Is Seidl's plan optimal for three particles with a Lorentzian repulsion?

On a continuous line, the unit cells from x = 0 to 9 have constant densities ρ = A 0.05, B 0.1, C 0.1, D 0.15, E 0.25, F 0.35, G 0.45, H 0.65, J 0.9. Pairs at distance d repel with w = 9/(d² + 9). V is the least mean repulsion of any plan, a joint distribution of the 3 positions with density ρ.

Bounds on V are rounded outwards (lower ones down, upper ones up), and percentages come from the printed numbers. Numbers after “at least” are rounded down, and those after “within” up, as is the constant κ.

With ∫xρ = 19.45 and ∫x²ρ = 139.20, the mean d² of a pair is at most (139.20 − 378.3/3) = 13.1, which would need a fixed centre of mass. As w is falling and convex in d², V ≥ 1.221.

The running totals of ρ are 0.05, 0.15, 0.25, 0.4, 0.65, 1, 1.45, 2.1, 3. Seidl's plan puts particles where they reach t, t + 1 and t + 2, for t uniform in (0, 1), moving linearly through
t | positions | repulsion, at the unrounded positions
0 | 0, 6, 7.85 | 1.053
0.05 | 1, 6.11, 7.92 | 1.147
0.1 | 1.5, 6.22, 8 | 1.203
0.15 | 2, 6.33, 8.06 | 1.273
0.25 | 3, 6.56, 8.17 | 1.444
0.4 | 4, 6.89, 8.33 | 1.655
0.45 | 4.2, 7, 8.39 | 1.697
0.65 | 5, 7.31, 8.61 | 1.878
1 | 6, 7.85, 9 | 2.096
Integrating over t gives V ≤ 1.678369. The plan would be optimal if w were convex in d, but w is concave below d ≈ 1.73. The tangent at d = 3 stays under w down to 0, and using it on that stretch makes w convex and gives V ≥ 1.617026. The two differ because neighbours come within 1.16.

A plan on cell centres becomes a continuous one, with the same distances, when all particles slide together across their cells. This one gives V ≤ 1.702:
probability | cells | d | repulsion, rounded
0.05 | AGH | 6, 7, 1 | 0.200 + 0.155 + 0.900 = 1.255
0.1 | BGJ | 5, 7, 2 | 0.265 + 0.155 + 0.692 = 1.112
0.1 | CGJ | 4, 6, 2 | 0.360 + 0.200 + 0.692 = 1.252
0.15 | DGJ | 3, 5, 2 | 0.500 + 0.265 + 0.692 = 1.457
0.05 | EGJ | 2, 4, 2 | 0.692 + 0.360 + 0.692 = 1.744
0.05 | EHH | 3, 3, 0 | 0.500 + 0.500 + 1.000 = 2.000
0.15 | EHJ | 3, 4, 1 | 0.500 + 0.360 + 0.900 = 1.760
0.35 | FHJ | 2, 3, 1 | 0.692 + 0.500 + 0.900 = 2.092

For a lower bound, take any plan and round each coordinate up or down at random, independently and without bias, to a mesh of spacing h. That adds a variance of h²/6 on average, so if w″ ≤ κ the repulsion rises by at most κh²/6 for each pair, or κh²/2 in all. Here w″ peaks at d² = 9, and κ = 0.0556 suffices. Whatever the plan, each cell's weight goes equally to its ends, giving node occupations m. So for any potential u on the nodes, the rounded plan costs at least the mesh bound, Σmu + min(repulsion − Σu), minimized over all their configurations. For h = 1, with an optimal u rounded:
x = 0, 1, 2, 3, 4, 5, 6, 7, 8, 9: m = 0.025, 0.075, 0.1, 0.125, 0.2, 0.3, 0.4, 0.55, 0.775, 0.45; u = 0, 0.097, 0.237, 0.417, 0.622, 0.909, 1.257, 1.349, 1.332, 1.06
Rounded down, Σmu is 3.2342 and the minimum is −1.574, with particles at 6, 6 and 9.

Finer meshes, with upper bounds from sliding plans across cells of side h (the best of which stands for V in gap/V), give
h | nodes | mesh bound | κh²/2, rounded up | V ≥ | V ≤ | gap/V | time
1 | 10 | 1.660 | 0.028 | 1.632 | 1.702 | 4.2% | 0.01 s
1/2 | 19 | 1.6720 | 0.0070 | 1.6650 | 1.6820 | 1.0% | 0.01 s
1/4 | 37 | 1.6742 | 0.0018 | 1.6724 | 1.6771 | 0.28% | 0.02 s
1/8 | 73 | 1.67511 | 0.00044 | 1.67467 | 1.67575 | 0.064% | 0.08 s
1/16 | 145 | 1.67525 | 0.00011 | 1.67514 | 1.67547 | 0.020% | 0.3 s
1/32 | 289 | 1.675312 | 0.000028 | 1.675284 | 1.675371 | 0.0052% | 2 s

In the finest mesh plan, particles can coincide, and the centre of mass has variance 0.56, against 0.64 in Seidl's. A particle's mean distance to its nearest neighbour, by its cell, is (uncertified)
cell | A | B | C | D | E | F | G | H | J
Seidl's plan | 5.56 | 4.72 | 3.94 | 3.22 | 2.61 | 2.08 | 1.63 | 1.35 | 1.39
mesh plan | 5.57 | 4.74 | 3.96 | 3.24 | 2.90 | 1.85 | 1.75 | 0.94 | 1.57

The best of these bounds are 1.675284 ≤ V ≤ 1.675371, so Seidl's plan is too high by at least 0.17%. Changing the range in w = s/(d² + s), and taking the better of the mesh h = 1/16 and the bounds from Seidl's plan:
s | V ≥ | V ≤ | Seidl's plan | which is
1 | 0.5157 | 0.5158 | 0.5158 | optimal, as the tangent at d = 1 leaves w unchanged at all its distances
4 | 1.197898 | 1.198261 | 1.198292 | too high by at least 0.0025%
25 | 2.21208 | 2.21227 | 2.23394 | too high by at least 0.97%
81 | 2.6480 | 2.6482 | 2.6715 | too high by at least 0.87%